Stability against breakup of charges (+3, −1, −1, −1, −1) of masses (∞, 1.5, 1.5, 1, 1) in a plane

Five point charges move in a continuous plane, with H = Σ pᵢ²/2mᵢ + Σᵢ<ⱼ qᵢqⱼ/rᵢⱼ and ħ = 1. Particles 1 to 5 have charges +3, −1, −1, −1, −1 and masses ∞, 1.5, 1.5, 1, 1. E is the bottom of the spectrum, with identical particles symmetric in space. Labels such as 12 name groups of particles. Is there a bound state, and by how much?

All bounds are rounded outwards (lower ones down, upper ones up), with T and the required −V rounded up. Percentages come from the printed numbers and, except the first trial function's, are rounded down.

By the HVZ theorem the continuum starts at the lowest breakup into two fragments. A trial energy proves binding only against lower bounds on those. A fragment with no attraction counts as 0, and a pair with attraction −g/r and ν = 1/mᵢ + 1/mⱼ has −2g²/ν. Triples are bounded below by a verified local energy (Barta) or by their pairs, and quadruples by a splitting into triples. Upper bounds come from Gaussians or from their own breakups. Rounded outwards:
12, 13: g = 3, ν = 2/3, energy −27
14, 15: g = 3, ν = 1, energy −18
123: [−44.428, −44.325], at least 64% below its pair 12
124, 125, 134, 135: [−37.450, −37.349], at least 38% below its pair 12
145: [−29.616, −29.550], at least 64% below its pair 14
1234, 1235: [−49.480, −48.701]
1245, 1345: [−43.455, −42.708]

The breakups, up to symmetry, are:
fragments | their charges | energy
1234 + 5 | 0, −1 | [−49.480, −48.701]
123 + 45 | +1, −2 | [−44.428, −44.325]
1245 + 3 | 0, −1 | [−43.455, −42.708]
124 + 35 | +1, −2 | [−37.450, −37.349]
145 + 23 | +1, −2 | [−29.616, −29.550]
245 + 13 | −3, +2 | −27
234 + 15 | −3, +2 | −18
2345 + 1 | −4, +3 | 0
The lowest is 1234 + 5.

A first trial function is exp(−Σ aᵢⱼrᵢⱼ²), with a₁₂ = a₁₃ = 25, a₁₄ = a₁₅ = 0.88 and the rest zero. Its kinetic energy is Σaν ≈ (2 × 25 × 2/3 + 2 × 0.88 × 1) ≈ 35.1. Each ⟨1/r⟩ is √(2π/Ω), where Ω is the pair's resistance in a network of conductances aᵢⱼ: Ω₁₂ = Ω₁₃ = 0.04000, Ω₁₄ = Ω₁₅ = 1.136, Ω₂₃ = 0.08000, Ω₂₄ = Ω₂₅ = Ω₃₄ = Ω₃₅ = 1.176, Ω₄₅ = 2.273. The potential energy is −6 × 12.53 − 6 × 2.352 + 8.862 + 4 × 2.311 + 1.663 ≈ −69.5. The total, about −34.4, is 30% short of −49.480.

Sums of such Gaussians, symmetrized and with every aᵢⱼ locally optimized as a random search adds terms, under a growing cap on their widths, give in ball arithmetic the upper bounds U. Margins are relative, and rounded down.
Gaussians | U | margin below −49.480 | below −48.701 (no proof) | seconds
1 | −39.5 | −20.2% | −18.9% | 0.03
4 | −47.5 | −4.01% | −2.47% | 0.1
12 | −49.1 | −0.768% | 0.819% | 0.5
35 | −49.610 | 0.262% | 1.86% | 1.7
100 | −49.713 | 0.470% | 2.07% | 5.7
300 | −49.728 | 0.501% | 2.10% | 36

U first passes −49.480 with 35 Gaussians. The system is bound, by at least 0.248. A separate splitting of H into triples gives E ≥ −52.15, so the binding energy is at most 3.45.

In the last trial state (⟨1/r⟩ is rounded so as to raise the energy, and ⟨r⟩ is uncertified):
pairs | qᵢqⱼ | ⟨1/r⟩ | ⟨r⟩ | ⟨r⟩ of the pair alone
12, 13 | −3 | 14.992 | 0.145 | 0.111
14, 15 | −3 | 6.2724 | 0.412 | 0.167
23 | +1 | 7.8583 | 0.222 | –
24, 25, 34, 35 | +1 | 4.3741 | 0.458 | –
45 | +1 | 2.7820 | 0.655 | –
Its potential energy is thus V ≤ −99.449, and its kinetic energy is found to be T ≤ 28.822/m₂ + 28.822/m₃ + 5.6495/m₄ + 5.6495/m₅. For other masses the same state, best dilated, gives E ≤ −V²/(4T). That proves binding if it's below each breakup whose fragments don't have opposite charges, since a 1/r tail binds any that do. For a fragment of three or more, lighter particles keep the lower bound, and ones f times as heavy at worst multiply it by f. For example:
change | T | E ≤ | those breakups ≥ | verdict
m₂ × 0.97 | 50.323 | −49.13 | −49.48 (1234 + 5) | undecided
m₂ × 1.03 | 49.169 | −50.28 | −50.97 (1234 + 5) | undecided
m₄ × 0.97 | 49.904 | −49.54 | −49.48 (1234 + 5) | bound
m₄ × 1.03 | 49.564 | −49.88 | −50.97 (1234 + 5) | undecided
m₂ and m₃ × 0.97 | 50.917 | −48.55 | −49.48 (1234 + 5) | undecided
m₂ and m₃ × 1.03 | 48.610 | −50.86 | −50.97 (1234 + 5) | undecided
m₄ and m₅ × 0.97 | 50.078 | −49.37 | −49.48 (1234 + 5) | undecided
m₄ and m₅ × 1.03 | 49.400 | −50.05 | −50.97 (1234 + 5) | undecided
At the original masses it's enough that −V ≥ 99.209 > √(4 × 49.729 × 49.480). The repulsions add up to at most 28.14 and can only raise thresholds, so they could all be 0.85% stronger.